Ternary alloy on the kagome lattice: how to share the energy among clusters

The infinite kagome lattice consists of the integer points (x, y) with x and y not both even, with metric R² = x² + xy + y². Each site holds an atom X, Y or Z. An X or Y has the energy −μ, and a pair of them has V, labelled by its symmetry class and species. Z has no energy.

class | R² | example | pairs per site
1 | 1 | (1,0) to (0,1) | 2
2 | 3 | (−1,0) to (0,1) | 2

Bound the ground-state energy per site, E₀, for (V₁_XX, V₁_YY, V₁_XY, V₂_XX, V₂_YY, V₂_XY, μ_X, μ_Y) = (4, 1, 1, 3, 1, 1, 10, 5), (3, 1, 1, 1, 1, −1, 2, 6) and (3, 2, 1, 1, −1, −1, 2, 1).

With θ and P the fractions of sites and of ordered pairs that hold those species, the energy per site is E = 2V₁_XX P₁_XX + 2V₁_YY P₁_YY + 4V₁_XY P₁_XY + 2V₂_XX P₂_XX + 2V₂_YY P₂_YY + 4V₂_XY P₂_XY − μ_X θ_X − μ_Y θ_Y. If a cluster's energy ε averages to E over its symmetry images, then E₀ ≥ min ε. Equal shares divide each coefficient by the number of such terms in the cluster. Optimized shares, from a linear program, move weight between terms that are congruent under the lattice's symmetries. Consistent marginals also allow differences of congruent products that are not in H, which average to zero too. Every bound is checked exactly on all states. The clusters need not be nested, and a site's letter also stands for its value.

sites | cluster | terms in θ_X, θ_Y, P₁_XX, P₁_YY, P₁_XY, P₂_XX, P₂_YY, P₂_XY | states up to symmetry
4 | a (0,−1), b (−1,0), c (1,0), d (0,1) | 4, 4, 2, 2, 4, 2, 2, 4 | 27
6 | a (0,−1), b (1,−1), c (−1,0), d (1,0), e (−1,1), f (0,1) | 6, 6, 6, 6, 12, 6, 6, 12 | 92
7 | a (0,−1), b (1,−1), c (−1,0), d (1,0), e (−1,1), f (0,1), g (1,1) | 7, 7, 8, 8, 16, 6, 6, 12 | 1134

The 4-site cluster can be checked by hand. The table below lists its states up to symmetry, with their sums of the terms in θ_X, θ_Y, P₁_XX, P₁_YY, P₁_XY, P₂_XX, P₂_YY, P₂_XY, and their energies.
For (4, 1, 1, 3, 1, 1, 10, 5), equal shares for (θ_X, θ_Y, P₁_XX, P₁_YY, P₁_XY, P₂_XX, P₂_YY, P₂_XY) are (−5/2, −5/4, 4, 1, 1, 3, 1, 1), which gives ε₁ ≥ −5.
For (3, 1, 1, 1, 1, −1, 2, 6), equal shares are (−1/2, −3/2, 3, 1, 1, 1, 1, −1), which gives ε₂ ≥ −4.
For (3, 2, 1, 1, −1, −1, 2, 1), equal shares are (−1/2, −1/4, 3, 2, 1, 1, −1, −1), which gives ε₃ ≥ −7/4.

abcd | sums of its terms | 4ε₁ | 2ε₂ | 4ε₃
ZZZZ | 0, 0, 0, 0, 0, 0, 0, 0 | 0 | 0 | 0
ZZZX | 1, 0, 0, 0, 0, 0, 0, 0 | −10 | −1 | −2
ZZZY | 0, 1, 0, 0, 0, 0, 0, 0 | −5 | −3 | −1
ZZXX | 2, 0, 1, 0, 0, 0, 0, 0 | −4 | 4 | 8
ZZXY | 1, 1, 0, 0, 1, 0, 0, 0 | −11 | −2 | 1
ZZYY | 0, 2, 0, 1, 0, 0, 0, 0 | −6 | −4 | 6
ZXZX | 2, 0, 0, 0, 0, 1, 0, 0 | −8 | 0 | 0
ZXZY | 1, 1, 0, 0, 0, 0, 0, 1 | −11 | −6 | −7
ZXXZ | 2, 0, 0, 0, 0, 0, 0, 0 | −20 | −2 | −4
ZXXX | 3, 0, 1, 0, 0, 1, 0, 0 | −2 | 5 | 10
ZXXY | 2, 1, 0, 0, 1, 0, 0, 1 | −17 | −5 | −5
ZXYZ | 1, 1, 0, 0, 0, 0, 0, 0 | −15 | −4 | −3
ZXYX | 2, 1, 0, 0, 1, 1, 0, 0 | −9 | −1 | 3
ZXYY | 1, 2, 0, 1, 0, 0, 0, 1 | −12 | −7 | 0
ZYZY | 0, 2, 0, 0, 0, 0, 1, 0 | −6 | −4 | −6
ZYXX | 2, 1, 1, 0, 0, 0, 0, 1 | −5 | −1 | 3
ZYXY | 1, 2, 0, 0, 1, 0, 1, 0 | −12 | −3 | −4
ZYYZ | 0, 2, 0, 0, 0, 0, 0, 0 | −10 | −6 | −2
ZYYX | 1, 2, 0, 0, 1, 0, 0, 1 | −12 | −7 | −4
ZYYY | 0, 3, 0, 1, 0, 0, 1, 0 | −7 | −5 | 1
XXXX | 4, 0, 2, 0, 0, 2, 0, 0 | 16 | 12 | 24
XXXY | 3, 1, 1, 0, 1, 1, 0, 1 | 1 | 2 | 9
XXYY | 2, 2, 1, 1, 0, 0, 0, 2 | −2 | −4 | 6
XYXY | 2, 2, 0, 0, 2, 1, 1, 0 | −6 | 0 | 2
XYYX | 2, 2, 0, 0, 2, 0, 0, 2 | −14 | −8 | −6
XYYY | 1, 3, 0, 1, 1, 0, 1, 1 | −9 | −6 | −1
YYYY | 0, 4, 0, 2, 0, 0, 2, 0 | −4 | −4 | 4

For (4, 1, 1, 3, 1, 1, 10, 5), take species Y at (1,1); species X at (1,0); otherwise species Z, with periods (2,0), (0,2) (3-site cell). Its moments (θ_X, θ_Y, P₁_XX, P₁_YY, P₁_XY, P₂_XX, P₂_YY, P₂_XY) are (1/3, 1/3, 0, 0, 1/6, 0, 0, 1/6), so E₀ ≤ −11/3. The table gives a lowest state of each cluster under equal shares, and its lower bounds. Gaps, in brackets, are relative to the ordering energy (a uniformly random configuration’s energy minus this one’s), −19/9 + 11/3 = 14/9. Consistent marginals gain nothing over optimized shares on these clusters. An entry “same” repeats the bound to its left.

sites | lowest state | equal | optimized
4 | ZXXZ | −5 (86%) | same
6 | ZXYYXZ | −11/3 | same
7 | ZXYZXZX | −53/12 (48%) | −11/3

So E₀ = −11/3. On 7 sites equal shares pick ZXYZXZX, which, averaged over the cluster's symmetries, gives ⟨dˣ⟩ = 0 but ⟨gˣ⟩ = 1 (aˣ is 1 if a holds X, and otherwise 0), although these are congruent.

For (3, 1, 1, 1, 1, −1, 2, 6), take species X where y ≡ 0 mod 2; otherwise species Y (3-site cell). Its moments are (1/3, 2/3, 0, 1/3, 1/3, 0, 1/3, 1/3), so E₀ ≤ −10/3. Gaps, in brackets, are relative to the ordering energy, −4/3 + 10/3 = 2. Consistent marginals gain nothing over optimized shares on these clusters.

sites | lowest state | equal | optimized
4 | XYYX | −4 (33%) | same
6 | XYYYYX | −10/3 | same
7 | XYYYYXY | −74/21 (9.5%) | −10/3

So E₀ = −10/3.

For (3, 2, 1, 1, −1, −1, 2, 1), take species Y where 2x + y ≡ 1 mod 4; species X for 0, 2; otherwise species Z (6-site cell). Its moments are (1/3, 1/3, 0, 0, 1/6, 0, 1/6, 1/6), so E₀ ≤ −4/3. Gaps, in brackets, are relative to the ordering energy, 1/9 + 4/3 = 13/9. Consistent marginals gain nothing over optimized shares on these clusters.

sites | lowest state | equal | optimized
4 | ZXZY | −7/4 (29%) | same
6 | ZXYZZY | −5/3 (23%) | same
7 | ZXYZZYX | −45/28 (19%) | −4/3

So E₀ = −4/3. On 7 sites equal shares pick ZXYZZYX, which gives ⟨aʸeˣ⟩ = 1/2 but ⟨bʸfˣ⟩ = 0.

The linear programs for the two largest clusters took 0.05 s on 6 sites and 0.6 s on 7 sites.